The saturation field of the spin-1 Heisenberg period-three chain

Each cell n ∈ ℤ has spins aₙ, bₙ and cₙ of length 1 (ħ = 1), and

H = H₀ − h Sᶻ_total, with H₀ = Σₙ [aₙ·bₙ + 0.5 bₙ·cₙ − 0.5 cₙ·aₙ₊₁].

Bracket h_sat, the least h at which the polarized state is a ground state.

Bounds are rounded outwards (lower ones down, upper ones up), but values after ≈ are rounded to the nearest.

The polarized state has ⟨H₀⟩ = 1 + 0.5 × 1 − 0.5 × 1 = 1 per cell. A magnon (one spin lowered by a step) of momentum k costs an eigenvalue of h + T, where the Hermitian matrix T has

T_aa = −0.5, T_bb = −1.5, T_cc = 0, T_ab = 1, T_ac = −0.5 e^(−ik), T_bc = 0.5.

With u = cos k, det(h + T) = h³ − 2h² − 0.75h − 0.5u + 0.5. This is h(h² − 2h − 0.75) at k = 0 and h³ − 2h² − 0.75h + 1 at k = π. Over all k, the largest root in h occurs at k = 0. Below it a magnon lowers the energy, so h_sat ≥ h₁ = (2 + √7)/2 ≈ 2.322876.

For each spin let ν = s − Sᶻ and β = S⁺/√(2s). Then, summing the quadratic form over sites, H = const + β†(h + T)β + V, with

V = Σₙ [ν(aₙ)ν(bₙ) + 0.5 ν(bₙ)ν(cₙ) − 0.5 ν(cₙ)ν(aₙ₊₁) + (h − 0.5) ν(aₙ)(ν(aₙ) − 1)/2 + (h − 1.5) ν(bₙ)(ν(bₙ) − 1)/2 + h ν(cₙ)(ν(cₙ) − 1)/2].

Magnons attract through ν(cₙ)ν(aₙ₊₁), so h₁ might not suffice.

From above, H is the sum of the translates of

K = a₂·b₂ + (1/2) b₂·c₂ − (1/2) c₁·a₂ − h[aᶻ₂ + bᶻ₂ + (1/2) (cᶻ₁ + cᶻ₂)],

whose polarized state lies below all its states with 1, 2, 3 and 4 magnons beyond h ≈ 2.4174, 2.006, 1.562 and 1.266 respectively (no larger number needs more than the highest of these), so h_sat ≤ 2.418. Adding to K the best terms that cancel between translates gives 2.32288.

So 2.32287 ≤ h_sat ≤ 2.32288, which is within 0.00001 of h₁. The upper bound comes from K with the best terms added, by a separate certificate that is not printed.

With coupling g on cₙ·aₙ₊₁, the cluster a₁…c₂ confirms each h₁ as h_sat to 0.00001:

g | h₁ | reached at
−0.25 | (5 + √19)/4 ≈ 2.3397 | k = 0
−0.75 | (3 + √39)/4 ≈ 2.3112 | k = 0
−1 | (1 + √13)/2 ≈ 2.3028 | k = 0
−1.5 | √21/2 ≈ 2.2913 | k = 0
−2 | (−1 + √31)/2 ≈ 2.2839 | k = 0